The mixture A₂₀B₄ in a one-dimensional trap, with contact forces

20 bosons A of mass 3 and four bosons B of mass 2 move in ℝ, each with p²/2m + ½mx² (ħ = ω = 1). A pair at distance r has V = 0.05δ(r) for AA, V = −0.1δ(r) for AB and V = 0.05δ(r) for BB. E is the ground-state energy.

Bounds, including those on the pairs' levels, are rounded outwards (lower ones down, upper ones up). The gap and percentages come from the printed numbers.

The total mass is 60 + 8 = 68. Post's identity makes H − 1/2 a sum of pair terms ½wp² + ½kr² + V, with k = mm′/68 and w = (m + m′)²/(68mm′). For gδ(r) the lowest level is η√(wk), where 2Γ(¾ − η/2)/Γ(¼ − η/2) = −γ and γ = g/(w³k)^¼.
pair | number | k | w | √(wk) | γ | η | level ≥
AA | 190 | 9/68 | 1/17 | 0.08824 | 0.69402 | 0.8025 | 0.0708
AB | 80 | 3/34 | 25/408 | 0.07353 | −1.4898 | −1.0165 | −0.0748
BB | 6 | 1/17 | 1/17 | 0.05882 | 0.8500 | 0.8510 | 0.0500
So E ≥ 0.5 + 190 × 0.0708 − 80 × 0.0748 + 6 × 0.0500 = 8.2680.

The internal kinetic energy of A₂₀ and B₄ can be reshared, since any normalized mix of pᵢ − P/N, pⱼ − P′/N′ and two species' relative momentum is conjugate to r, with P and P′ their total momenta. A share s from N bosons of total mass M gives like pairs w = 4s/M, and n unlike pairs √w = Σ√(s(N − 1)²/Mn) + √((M + M′)²/68MM′n). A gives 0.538 (was 15/17) to AA and 0.462 (was 2/17) to AB; B gives 0.963 (was 15/17) to AB and 0.037 (was 2/17) to BB (30 ms to optimize).
pair | w, rounded down | √(wk) | γ | η | level ≥
AA | 0.538 × 1/15 ≥ 0.035866 | 0.06890 | 1.006 | 0.8943 | 0.0616
AB | [√(0.462 × 361/4800) + √(0.963 × 9/640) + √(17/9600)]² ≥ 0.11892 | 0.1024 | −0.9060 | −0.2352 | −0.0241
BB | 0.037 × 1/2 ≥ 0.018500 | 0.03299 | 2.024 | 1.0872 | 0.0358
Now E ≥ 0.5 + 190 × 0.0616 − 80 × 0.0241 + 6 × 0.0358 = 10.4908.

From above take exp(−½Σar²), with a = 0.096 for AA, 0.16 for AB and 0.033 for BB. A pair has ⟨r²⟩ = (1/2)R and ⟨δ⟩ = 1/√(πR), where R is its resistance in a network of conductances a. Modes within A have stiffness 20 × 0.096 + 4 × 0.16 = 2.56 and within B have stiffness 20 × 0.16 + 4 × 0.033 = 3.332. Energies are rounded up.
pair | R | (1/4)a(1/m + 1/m′) | (1/4)kR | ⟨V⟩ | all such pairs
AA | 2/2.56 ≈ 0.7813 | 0.01600 | 0.02586 | 0.03192 | 14.01820
AB | (19/20)/2.56 + (3/4)/3.332 + 1/12.80 ≈ 0.6743 | 0.03334 | 0.01488 | −0.06870 | −1.63840
BB | 2/3.332 ≈ 0.6002 | 0.00825 | 0.00883 | 0.03642 | 0.32100
With the centre of mass, E ≤ 13.2008.

So 10.4908 ≤ E ≤ 13.2008. The gap 2.7100 is 23% of the trial state's Σ|⟨V⟩| = 11.8, and resharing closed 45% of Post's. Gaussians of the unrounded widths overshoot the reshared levels by totals of 1.4549 for AA, 1.1496 for AB and 0.1029 for BB, leaving 0.0026 for the trial state's extra kinetic energy and rounding. Whether E is above the free 12 stays open.

Changing only AB gives:
V for AB | A's share to AB | Post | reshared | upper
0.1δ(r) | 0.16 | 20.140 | 20.168 | 22.420
−0.05δ(r) | 0.287 | 13.860 | 14.234 | 15.835
−0.2δ(r) | 0.708 | −11.700 | 0.840 | 7.226